A rational local energy for an octic potential in two dimensions

(a) A particle in two dimensions has H = −∇² + V with V = r⁸/2 (ħ²/2m = 1). E₀ is its lowest energy with angular momentum ℓ = 1. Bound E₀ by Barta's inequality, with a polynomial factor in the positive function, and by a trial state.
(b) As in (a), with ℓ = 3.

Bounds are rounded outwards (lower ones down, upper ones up). Gaps and percentages come from the rounded numbers as printed.

(a) Writing ψ = re^(iθ)f(r) makes f a radial function in 4 dimensions, with ∇²f = f″ + 3f′/r and weight r³.

If f > 0 and U = Hf/f, the energy of any gf is ∫f²(g′² + Ug²) with the same weight, so E₀ ≥ inf U.

Take f = φ = e^(−r²). Then
  f′/φ = −2r
  ∇²f/φ = 4r² − 8
  U = r⁸/2 − 4r² + 8
  U − 21/5 = r⁸/2 − 4r² + 19/5 = (1/2)(r⁴ − 8/5)² + (8/5)(r² − 5/4)² + 1/50 ≥ 0
so E₀ ≥ 21/5 = 4.2.

Take f = (1 + r²/2)φ with φ = e^(−5r²/4). Then
  f′/φ = −5r³/4 − 3r/2
  ∇²f/φ = 25r⁴/8 − 15r²/4 − 6
  U = (r¹⁰/4 + r⁸/2 − 25r⁴/8 + 15r²/4 + 6)/(1 + r²/2)
  (r² + 2)(U − 23/5) = r¹⁰/2 + r⁸ − 25r⁴/4 + 29r²/10 + 14/5 = r²(r² − 5/4)²(r⁴/2 + 9r²/4 + 155/32) + (75/32)(r² − 1)² + 49r²/2560 + 73/160 ≥ 0
so E₀ ≥ 23/5 = 4.6.

Take f = (1 + 11r²/10 + 4r⁴/5)φ with φ = e^(−19r²/10). Then
  f′/φ = −76r⁵/25 − 49r³/50 − 8r/5
  ∇²f/φ = 1444r⁶/125 − 5149r⁴/250 + r²/5 − 32/5
  U = (2r¹²/5 + 11r¹⁰/20 + r⁸/2 − 1444r⁶/125 + 5149r⁴/250 − r²/5 + 32/5)/(1 + 11r²/10 + 4r⁴/5)
  (8r⁴ + 11r² + 10)(U − 11/2) = 4r¹² + 11r¹⁰/2 + 5r⁸ − 2888r⁶/25 + 4049r⁴/25 − 125r²/2 + 9 = (r² − 7/5)²[(r² − 1/3)²(4r⁴ + 581r²/30 + 2025/49) + 55346r⁴/3675 + 3296r²/46305] + 2229r⁶/42875 + 11227r⁴/30625 ≥ 0
so E₀ ≥ 11/2 = 5.5.

Upper bound. The mean energy of any trial state is at least E₀. The state f = e^(−ar²/2) has ⟨rⁿ⁺²⟩/⟨rⁿ⟩ = (n + 4)/(2a), and kinetic energy 2a. So ⟨H⟩ = 2a + 60/a⁴, which has a minimum near a = 2.61, and a = 5/2 gives E₀ ≤ 5 + 192/125 = 817/125 < 6.54.

A more flexible state does better. Take f = (1 + 3r²)φ with φ = e^(−2r²), so that f′/φ = 2r − 12r³. Averaging over the normalized φ², ⟨rⁿ⁺²⟩/⟨rⁿ⟩ = (n + 4)/8, so ⟨r²⟩ = 1/2, ⟨r⁴⟩ = 3/8, ⟨r⁶⟩ = 3/8, ⟨r⁸⟩ = 15/32, ⟨r¹⁰⟩ = 45/64 and ⟨r¹²⟩ = 315/256. Then
  norm = ⟨9r⁴ + 6r² + 1⟩ = 27/8 + 3 + 1 = 59/8
  kinetic = ⟨144r⁶ − 48r⁴ + 4r²⟩ = 54 − 18 + 2 = 38
  potential = ⟨9r¹²/2 + 3r¹⁰ + r⁸/2⟩ = 2835/512 + 135/64 + 15/64 = 4035/512
and E₀ ≤ (38 + 4035/512)/(59/8) = 23491/3776 < 6.23.

So 5.50 ≤ E₀ ≤ 6.23, a gap of 12% of the height above the bottom of the well. Numerically (uncertified) E₀ ≈ 6.071. On the same scale the lower bounds 4.20, 4.60 and 5.50 miss it by 31%, 24% and 9.4%, and the upper bounds 6.54 and 6.23 by 7.7% and 2.6%.

(b) Writing ψ = r³e^(3iθ)f(r) makes f a radial function in 8 dimensions, with ∇²f = f″ + 7f′/r and weight r⁷.

Take f = φ = e^(−3r²/2). Then
  f′/φ = −3r
  ∇²f/φ = 9r² − 24
  U = r⁸/2 − 9r² + 24
  U − 77/6 = r⁸/2 − 9r² + 67/6 = (r² − 5/3)²(r⁴/2 + 5r²/3 + 251/72) + (49/72)(r² − 31/21)² ≥ 0
so E₀ ≥ 77/6 > 12.83.

Take f = (1 + 2r²/3)φ with φ = e^(−5r²/3). Then
  f′/φ = −20r³/9 − 2r
  ∇²f/φ = 200r⁴/27 − 140r²/9 − 16
  U = (r¹⁰/3 + r⁸/2 − 200r⁴/27 + 140r²/9 + 16)/(1 + 2r²/3)
  (2r² + 3)(U − 55/4) = r¹⁰ + 3r⁸/2 − 200r⁴/9 + 115r²/6 + 27/4 = (r² − 3/2)²(r⁶ + 9r⁴/2 + 45r²/4 + 239/6336) + (961/704)(r² − 137/62)² ≥ 0
so E₀ ≥ 55/4 = 13.75.

Take f = (1 + r²/3 + 3r⁴/2)φ with φ = e^(−29r²/12). Then
  f′/φ = −29r⁵/4 + 79r³/18 − 25r/6
  ∇²f/φ = 841r⁶/24 − 11687r⁴/108 + 2305r²/36 − 100/3
  U = (3r¹²/4 + r¹⁰/6 + r⁸/2 − 841r⁶/24 + 11687r⁴/108 − 2305r²/36 + 100/3)/(1 + r²/3 + 3r⁴/2)
  (9r⁴ + 2r² + 6)(U − 181/12) = 9r¹²/2 + r¹⁰ + 3r⁸ − 841r⁶/4 + 18487r⁴/36 − 1243r²/3 + 219/2 = (r² − 2/3)²[r²(r² − 5/3)²(9r²/2 + 22) + (427/6)(r² − 11/6)² + r²/4 + 36425/35208] + (22801/8802)(r² − 155/151)² ≥ 0
so E₀ ≥ 181/12 > 15.08.

Upper bound. The state f = e^(−ar²/2) has ⟨rⁿ⁺²⟩/⟨rⁿ⟩ = (n + 8)/(2a), and kinetic energy 4a. So ⟨H⟩ = 4a + 420/a⁴, which has a minimum near a = 3.35, and a = 7/2 gives E₀ ≤ 14 + 960/343 = 5762/343 < 16.80.

A more flexible state does better. Take f = (1 + 9r²/2)φ with φ = e^(−9r²/4), so that f′/φ = 9r/2 − 81r³/4. Averaging over the normalized φ², ⟨rⁿ⁺²⟩/⟨rⁿ⟩ = (n + 8)/9, so ⟨r²⟩ = 8/9, ⟨r⁴⟩ = 80/81, ⟨r⁶⟩ = 320/243, ⟨r⁸⟩ = 4480/2187, ⟨r¹⁰⟩ = 71680/19683 and ⟨r¹²⟩ = 143360/19683. Then
  norm = ⟨81r⁴/4 + 9r² + 1⟩ = 20 + 8 + 1 = 29
  kinetic = ⟨6561r⁶/16 − 729r⁴/4 + 81r²/4⟩ = 540 − 180 + 18 = 378
  potential = ⟨81r¹²/8 + 9r¹⁰/2 + r⁸/2⟩ = 17920/243 + 35840/2187 + 2240/2187 = 199360/2187
and E₀ ≤ (378 + 199360/2187)/29 < 16.18.

So 15.08 ≤ E₀ ≤ 16.18, a gap of 6.9% of the height above the bottom of the well. Numerically (uncertified) E₀ ≈ 15.984. On the same scale the lower bounds 12.83, 13.75 and 15.08 miss it by 20%, 14% and 5.7%, and the upper bounds 16.80 and 16.18 by 5.1% and 1.2%.